Choosing moments to bound the energy of a C₂₂H₁₆ hydrocarbon with four hexagons in the Hubbard model

The molecule is C₂₂H₁₆, with the SMILES C=C1C=CC2=C3C(=CC=C2)C=C(C=CC2=CC=CC=C2)C=C13. Its 22 carbons, numbered in that order, have one π orbital each, and the 25 bonds are 1–2–…–10, 11–12–…–20, 21–22, 2–22, 5–10, 6–22, 7–11, 12–21 and 15–20. The Hamiltonian is H = −t Σ hᵢⱼ + U Σ nᵢ↑nᵢ↓, where hᵢⱼ = Σσ (c†ᵢσ cⱼσ + h.c.) hops along a bond. Here t = 1 and U = 2, so energies are in units of t.

E₀ is the lowest energy of this finite lattice model with 22 π electrons. Which of seven families of constraints raise a lower bound on it most?

Bounds are rounded outwards (lower ones down, upper ones up). Unless stated otherwise, gaps and percentages come from the printed numbers.

The Hückel levels are ±2.497, ±2.160, ±1.890, ±1.842, ±1.452, ±1.190, ±1.107, ±1 (twice), ±0.529 and ±0.316, so 22 free electrons close a shell below a gap of 0.632, at a total of −29.97. With the interaction, the best determinant found, which breaks spin symmetry with |n↑ − n↓| up to 0.61, gives E₀ ≤ −19.035, and a matrix-product state of bond dimension 200 gives E₀ ≤ −20.470. Their difference, 1.435, serves as the correlation energy.

A ground state makes the matrix ⟨A†B⟩ positive semidefinite for A, B in any list of operators, and has ⟨A†(Σnᵢ − 22)⟩ = 0, so the least ⟨H⟩ under these conditions is a lower bound. The first list has 1, cᵢσ, nᵢ, nᵢ↑nᵢ↓, cᵢ↑cᵢ↓, the spins Sᵢ and their adjoints. Averaging over spin rotations, particle–hole conjugation and the symmetry (16↔20, 17↔19) leaves 893 unknown moments, and the bound is −29.968, which up to rounding is no better than dropping the interaction. No state has the optimal moments found. They make atom 2 empty, single and double with probabilities p₀ = 0.000, p₁ = 1.000 and p₂ = 0.000, for which Cauchy–Schwarz limits √(⟨h₁₂⟩² + ⟨h₂₃⟩² + ⟨h₂,₂₂⟩²) to √(8p₁)(√p₀ + √p₂) = 0.00, yet they have √(1.563² + 0.919² + 0.795²) = 1.98.

At atom 2 the equations of motion are
  [c₂↑, H] = −c₁↑ − c₃↑ − c₂₂↑ + 2n₂↓c₂↑,
  [n₂↓c₂↑, H] = 2n₂↓c₂↑ − (n₂↓c₁↑ − S⁻₂c₁↓ + c†₁↓c₂↑c₂↓) − (n₂↓c₃↑ − S⁻₂c₃↓ + c†₃↓c₂↑c₂↓) − (n₂↓c₂₂↑ − S⁻₂c₂₂↓ + c†₂₂↓c₂↑c₂↓).
They suggest some of these seven candidates, each taken together with adjoints, spin-rotated images and i ↔ j:
- Hubbard operators: nᵢ↓cᵢ↑ on the 22 atoms
- bond hops: c†ᵢσ cⱼσ′ on the 25 bonds
- spin-dressed electrons: Sᶻᵢcⱼ↑ + S⁻ᵢcⱼ↓ on the 25 bonds
- pair-dressed holes: c†ⱼ↓cᵢ↑cᵢ↓ on the 25 bonds
- electron triples: cᵢ↑cᵢ↓cⱼ↑ on the 25 bonds
- spin-dressed Hubbard operators: Sᶻᵢ(nⱼ↓ − ½)cⱼ↑ + S⁻ᵢ(nⱼ↑ − ½)cⱼ↓ on the 25 bonds
- two-site density matrices: ρ ⪰ 0 on the 25 bonds

Each round tries every candidate left. The table gives the share of the remaining gap that it closes, and the best is kept. A row ends when its family is kept, and too large means over 3500 moments. Nothing tried in round 3 reaches 2%, so we stop there. Figures for sets whose bounds aren't printed use unrounded values.

candidate | round 1 | round 2 | round 3
Hubbard operators | 90%
bond hops | 77% | 0% | too large
spin-dressed electrons | 0% | 52%
pair-dressed holes | 44% | 8% | too large
electron triples | 0% | 0% | 0%
spin-dressed Hubbard operators | 0% | 20% | too large
two-site density matrices | 29% | 0% | 0%

round | added | moments | largest block | seconds for the kept set | E₀ ≥ | gap/correlation energy
1 | Hubbard operators | 1176 | 40 | 1 | −21.450 | 68%
2 | spin-dressed electrons | 2421 | 84 | 6.3 | −20.940 | 33%

The spin-dressed electrons work together with the Hubbard operators: they raise the bound by under 0.001 in round 1, but by 0.510 in round 2. Once the Hubbard operators are in, the gain from bond hops falls from 7.310 to under 0.001.

Here are some uncertified moments of the optima found, beside the symmetry-averaged trial state's. Spin correlations are left out where the energy needn't fix them yet.

moment | round 1 | round 2 | trial state
⟨n₁↑n₁↓⟩ | 0.090 | 0.114 | 0.136
⟨n₂↑n₂↓⟩ | 0.168 | 0.181 | 0.186
⟨n₃↑n₃↓⟩ | 0.141 | 0.157 | 0.172
⟨n₄↑n₄↓⟩ | 0.143 | 0.160 | 0.171
⟨n₅↑n₅↓⟩ | 0.164 | 0.181 | 0.195
⟨n₆↑n₆↓⟩ | 0.161 | 0.180 | 0.197
⟨n₇↑n₇↓⟩ | 0.169 | 0.184 | 0.198
⟨h₁₂⟩ | 1.320 | 1.368 | 1.437
⟨h₂₃⟩ | 0.970 | 0.932 | 0.878
⟨h₂,₂₂⟩ | 0.834 | 0.815 | 0.749
⟨h₃₄⟩ | 1.367 | 1.425 | 1.499
⟨h₄₅⟩ | 0.990 | 0.948 | 0.881
⟨h₅₆⟩ | 0.989 | 1.003 | 0.987
⟨h₅,₁₀⟩ | 1.093 | 1.136 | 1.207
⟨S₁·S₂⟩ | – | −0.341 | −0.344
⟨S₂·S₃⟩ | – | −0.176 | −0.117
⟨S₂·S₂₂⟩ | – | −0.129 | −0.078
⟨S₃·S₄⟩ | – | −0.362 | −0.356
⟨S₄·S₅⟩ | – | −0.170 | −0.113
⟨S₅·S₆⟩ | – | −0.172 | −0.134

With the multipliers checked in interval arithmetic, the families kept give −20.940 ≤ E₀ ≤ −20.470.